What does it cost to align the spins of Er⁶⁺?

The erbium ion Er⁶⁺ has 62 electrons and a fixed nucleus, with H = Σᵢ(−½∇ᵢ² − 68/rᵢ) + W (continuum, nonrelativistic, atomic units), where W sums 1/rᵢⱼ over 1891 pairs. Bound the lowest energy E(S) at total spin S = 0, 5, 9, 14, 19, 23, 26, 30 and 31, and compare it with the ground state's, E₀.

Bounds, including those on the percentage cost of full polarization, are rounded outwards (lower ones down, upper ones up). Gaps and percentages come from the printed numbers.

The Hartree–Fock determinant [Kr] 4d¹⁰ 4f⁹ 5s² 5p⁵ ⁷I gives E₀ ≤ −12489. A multiplet of spin S or more has a component with 31 + S electrons up and 31 − S down, which fill levels separately. Without W, shell n holds n² of each at −2312/n²:

S | up, by shell | down, by shell | Σ 1/(2n²) | E(S) ≥
0 | 1 + 4 + 9 + 16 + 1 | 1 + 4 + 9 + 16 + 1 | 101/25 | −18681
5 | 1 + 4 + 9 + 16 + 6 | 1 + 4 + 9 + 12 | 799/200 | −18473
9 | 1 + 4 + 9 + 16 + 10 | 1 + 4 + 9 + 8 | 79/20 | −18265
14 | 1 + 4 + 9 + 16 + 15 | 1 + 4 + 9 + 3 | 623/160 | −18005
19 | 1 + 4 + 9 + 16 + 20 | 1 + 4 + 7 | 341/90 | −17520
23 | 1 + 4 + 9 + 16 + 24 | 1 + 4 + 3 | 547/150 | −16863
26 | 1 + 4 + 9 + 16 + 25 + 2 | 1 + 4 | 127/36 | −16313
30 | 1 + 4 + 9 + 16 + 25 + 6 | 1 | 37/12 | −14258
31 | 1 + 4 + 9 + 16 + 25 + 7 | 0 | 187/72 | −12010

This already excludes S = 31 for the ground state. Smearing the 62 electrons to Gaussians of width s lowers their repulsion, and their difference from a screening charge (charges q shaped like exp(−r²/a²)) has a positive Coulomb energy. Dropping that square gives Onsager's inequality W ≥ Σᵢu(rᵢ) − D, with u(r) = maxₛ[Σq erf(r/√(a² + s²))/r − 1/(√(2π)s)] and D = ΣΣqq′/√(π(a² + a′²)). That leaves independent electrons, whose lowest levels we add up. In −½∇² − 68/r + u with no condition on the spin, (q, a) = (2.2, 0.024), (8.4, 0.077), (18.8, 0.21), (31.3, 0.59) gives D ≤ 4746.36 and, per electron, the lower bounds 1s² −1988.36, 2s² −327.38, 2p⁶ −314.01, 3s² −76.78, 3p⁶ −70.52, 3d¹⁰ −58.54, 4s² −18.26, 4p⁶ −15.65, 4d¹⁰ −10.86, 5s² −5.44, 4f¹⁴ −4.68, so E₀ ≥ −7993.04 − 4746.36 ≥ −12740.

Refitting the screening for each S, and taking a determinant of that spin, brackets each excitation energy:

S | determinant | E(S) ≤ | E(S) ≥ | E(S) − E₀
0 | [Kr] 4d¹⁰ 4f¹⁴ 5s² | −12486 | −12740 | 0 to 254
5 | [Kr] 4d¹⁰ 4f⁹ 5s² 5p³ 5d² | −12487 | −12737 | 0 to 253
9 | [Kr] 4d⁹ 4f⁷ 5s 5p³ 5d⁵ 6s | −12474 | −12719 | 0 to 266
14 | [Ar] 3d¹⁰ 4s² 4p⁵ 4d⁵ 4f⁷ 5s 5p³ 5d⁵ 5f³ 6s 6p² | −12417 | −12654 | 0 to 323
19 | [Ar] 3d⁸ 4s 4p³ 4d⁵ 4f⁷ 5s 5p³ 5d⁵ 5f⁷ 6s 6p³ | −12239 | −12461 | 28 to 501
23 | [Ne] 3s² 3p⁵ 3d⁵ 4s 4p³ 4d⁵ 4f⁷ 5s 5p³ 5d⁵ 5f⁷ 6s 6p³ 6d⁴ | −11949 | −12153 | 336 to 791
26 | [Ne] 3s 3p³ 3d⁵ 4s 4p³ 4d⁵ 4f⁷ 5s 5p³ 5d⁵ 5f⁷ 5g² 6s 6p³ 6d⁵ | −11683 | −11870 | 619 to 1057
30 | 1s² 2s 2p³ 3s 3p³ 3d⁵ 4s 4p³ 4d⁵ 4f⁷ 5s 5p³ 5d⁵ 5f⁷ 5g⁶ 6s 6p³ 6d⁵ | −10261 | −10405 | 2084 to 2479
31 | 1s 2s 2p³ 3s 3p³ 3d⁵ 4s 4p³ 4d⁵ 4f⁷ 5s 5p³ 5d⁵ 5f⁷ 5g⁷ 6s 6p³ 6d⁵ | −8201 | −8320 | 4169 to 4539

Here are the certificates for four of these rows. For S = 14, (q, a) = (3.8, 0.031), (14.6, 0.12), (22.4, 0.33), (20.3, 1) and D ≤ 4417.59 (the unrounded sum of self-energies near 186, 709, 607, 164 and cross terms near 505, 290, 87.0, 1051, 332, 487). For S = 19, (q, a) = (3, 0.028), (10.8, 0.097), (22.5, 0.28), (24.7, 1) and D ≤ 4117.81 (the unrounded sum of self-energies near 128, 480, 721, 243 and cross terms near 362, 271, 83.6, 925, 300, 604). For S = 26, (q, a) = (2.7, 0.027), (10.4, 0.092), (19.8, 0.32), (27.6, 1) and D ≤ 3579.42 (the unrounded sum of self-energies near 108, 469, 489, 304 and cross terms near 330, 188, 84.1, 698, 323, 587). For S = 31, (q, a) = (3, 0.044), (10.6, 0.15), (21.9, 0.41), (26.1, 1.1) and D ≤ 3014.36 (the unrounded sum of self-energies near 81.6, 299, 467, 247 and cross terms near 230, 180, 80.3, 600, 281, 549). Lower bounds on the filled levels:

subshell | S = 14 | S = 19 | S = 26 | S = 31
1s | 1↑ 1↓ −1996.08 | 1↑ 1↓ −2007.25 | 1↑ 1↓ −2030.52 | 1↑ −2100.97
2s | 1↑ 1↓ −334.58 | 1↑ 1↓ −344.02 | 1↑ 1↓ −364.22 | 1↑ −399.05
2p | 3↑ 3↓ −321.36 | 3↑ 3↓ −331.11 | 3↑ 3↓ −351.93 | 3↑ −392.13
3s | 1↑ 1↓ −83.44 | 1↑ 1↓ −90.03 | 1↑ −103.60 | 1↑ −116.47
3p | 3↑ 3↓ −77.13 | 3↑ 3↓ −83.98 | 3↑ −98.11 | 3↑ −112.45
3d | 5↑ 5↓ −65.10 | 5↑ 3↓ −72.54 | 5↑ −88.08 | 5↑ −104.53
4s | 1↑ 1↓ −23.53 | 1↑ −27.14 | 1↑ −33.19 | 1↑ −37.39
4p | 3↑ 2↓ −20.88 | 3↑ −24.50 | 3↑ −30.66 | 3↑ −35.22
4d | 5↑ −16.00 | 5↑ −19.63 | 5↑ −26.07 | 5↑ −30.98
4f | 7↑ −9.69 | 7↑ −13.31 | 7↑ −20.35 | 7↑ −24.90
5s | 1↑ −7.39 | 1↑ −8.72 | 1↑ −10.99 | 1↑ −12.00
5p | 3↑ −6.38 | 3↑ −7.63 | 3↑ −9.86 | 3↑ −10.93
5d | 5↑ −4.64 | 5↑ −5.73 | 5↑ −7.84 | 5↑ −8.88
5f | 2↑ −2.71 | 7↑ −3.49 | 7↑ −5.35 | 7↑ −6.04
5g | empty | empty | 2↑ −2.64 | 7↑ −2.71
6s | 1↑ −3.08 | 1↑ −3.44 | 1↑ −4.19 | 1↑ −4.14
6p | 3↑ −2.73 | 3↑ −3.05 | 3↑ −3.75 | 3↑ −3.69
6d | empty | empty | 5↑ −3.02 | 5↑ −2.90

So E(14) ≥ −8235.85 − 4417.59 ≥ −12654, E(19) ≥ −8342.70 − 4117.81 ≥ −12461, E(26) ≥ −8290.40 − 3579.42 ≥ −11870 and E(31) ≥ −5305.28 − 3014.36 ≥ −8320. As −12461 > −12489, every ground state of Er⁶⁺ has S ≤ 18. S = 14 is not excluded: its determinant is 72 above the best one, but its gap is 237. Between neighbouring rows the bounds prove E(19) < E(23), E(23) < E(26), E(26) < E(30) and E(30) < E(31).

Each gap, split by evaluating the steps in the determinant, against its exchange energy X (uncertified):

S | gap | smearing loss | dropped square | the rest | X | gap/X
0 | 254 | 109 | 140 | 5 | 261 | 0.97
5 | 250 | 108 | 139 | 3 | 260 | 0.96
9 | 245 | 106 | 137 | 2 | 259 | 0.95
14 | 237 | 102 | 133 | 2 | 256 | 0.93
19 | 222 | 95 | 124 | 3 | 251 | 0.88
23 | 204 | 86 | 115 | 3 | 243 | 0.84
26 | 187 | 78 | 107 | 2 | 241 | 0.78
30 | 144 | 58 | 84 | 2 | 222 | 0.65
31 | 119 | 43 | 74 | 2 | 206 | 0.58

From S = 0 to 31 the antiparallel pairs, which no Fermi hole keeps apart, go from 961 to 0, and the smearing loss from 42% to 21% of X. Full polarization costs between 33.3% and 35.7% of the total binding energy.